Dicke model of 2 + 20 qubits

Qubits with Pauli matrices X, Y, Z form groups of N = 2 and 20, and Σₛ sums over group s. They couple to an untruncated mode through q = a + a† and yₛ = ΣₛXᵢ/√Nₛ. In units of a's quantum,
H = a†a + 0.5Σ₁Zᵢ + 2Σ₂Zᵢ + 0.2qy₁ + 0.5qy₂.
Enclose the ground energy E over all spin sectors, and ⟨q²⟩.

Bounds and percentage ranges are rounded outwards (lower ends down, upper ends up), and product states' energies are rounded up. Gaps and percentage errors come from the printed numbers.

With |A|² = A†A, a†a = |a − a†|²/4 + q²/4 − 1/2, so the commuting coordinates x = (q, y₁, y₂) have the potential xᵀKx/4, with K = [1, 0.4, 1; 0.4, 0, 0; 1, 0, 0]. The qubits' splittings are Δ = 1, 4. If each group were an oscillator (Holstein–Primakoff), the squared frequencies would be the eigenvalues of diag(1, 1, 4)(K + diag(0, 1, 4)), so z³ − 18z² + 28.84z − 9.44 = 0 and z ≈ 0.451, 1.29, 16.3. The unrounded roots estimate E as (Σ√z − 6)/2 − 41 ≈ −41.08069. A product state with ⟨X⟩ = 0, 0, and each mode in its best Gaussian state, gives E ≤ −41.00000. Ritz's method on 1488 permutation-symmetric states about it gives E ≤ −41.07975, a gain of C ≈ 0.0798.

From below, subtract |A|²/4 for one operator A on each mode and each qubit, as if the ground state were a Gaussian in x.
For a: A = (a − a†) + 0.885q + 0.219y₁ + 0.206y₂. Its commutator leaves (0.885 − 1)/2 = −0.0575.
For a qubit of group 1: A = −icY + 1.02(X − y₁/√2) + (0.214q + 0.995y₁ − 0.009y₂)/√2. Its own X has the weight 1.02 + (0.995 − 1.02)/2 = 1.0075, so c = 1/1.0075 ≈ 0.99256 makes the commutator supply 0.5Z. In the sum over the group, Σ(X − y/√N)² = N − y² and its cross terms cancel, so the group costs 2(c² + 1.02²)/4 ≤ 1.01279.
For a qubit of group 2: A = −icY + 2.002(X − y₂/√20) + (0.412q − 0.018y₁ + 1.991y₂)/√20. Its own X has the weight 2.002 + (1.991 − 2.002)/20 = 2.00145, so c = 4/2.00145 ≈ 1.998551, and the cost is 20(c² + 2.002²)/4 ≤ 40.01106.
Let W's rows be the linear forms in x that end each A. What is left of K is
K + diag(0, 1.02², 2.002²) − WᵀW = [0.001235, 0.000671, −0.000676; 0.000671, 0.00209, −0.000321; −0.000676, −0.000321, 0.001406].
That is positive semidefinite, with the nonzero pivots 0.0012, 0.0017, 0.0010, so E ≥ −0.0575 − 1.01279 − 40.01106 = −41.08135.

With more digits, and with parts of W left out:
restriction | lower bound | gap/C | time
no x in the mode's A (adiabatic) | −41.501 | 5.3 | 20 ms
W diagonal | −41.942 | 11 | 10 ms
no q in the qubits' A | −41.319 | 3.0 | 10 ms
no y in the mode's A | −41.115 | 0.44 | 20 ms
no restriction | −41.08005 | 0.0038 | 20 ms
The oscillator estimate is too low by 0.80% to 1.2% of C.

Re-optimized squares give H + 0.01q² ≥ −41.06767 and H − 0.01q² ≥ −41.09284. Subtracting E ≤ −41.07975 and dividing shows 1.208 ≤ ⟨q²⟩ ≤ 1.309 in the ground state, where a's vacuum has 1.

With one thing changed, and C taken afresh in each row:
change | product state's ⟨X⟩ | its energy | oscillator estimate | E | gap/C
mode–qubit couplings × 0.25 | 0, 0 | −41.0000000 | −41.0044079 | [−41.0044071, −41.0044059] | 2.7e-4
× 0.5 | 0, 0 | −41.000000 | −41.018048 | [−41.018026, −41.018013] | 7.2e-4
× 0.75 | 0, 0 | −41.000000 | −41.042367 | [−41.042220, −41.042153] | 0.0016
× 1.5 | 0, 0 | −41.0000 | −41.2627 | [−41.2418, −41.2344] | 0.032
× 2 | 0.961, 0.567 | −42.707 | unstable | [−43.051, −42.858] | 1.3
each N × 4 | 0, 0 | −164.000000 | −164.080690 | [−164.080526, −164.080440] | 0.0011
each N × 20 | 0, 0 | −820.000000 | −820.080690 | [−820.080684, −820.080639] | 5.6e-4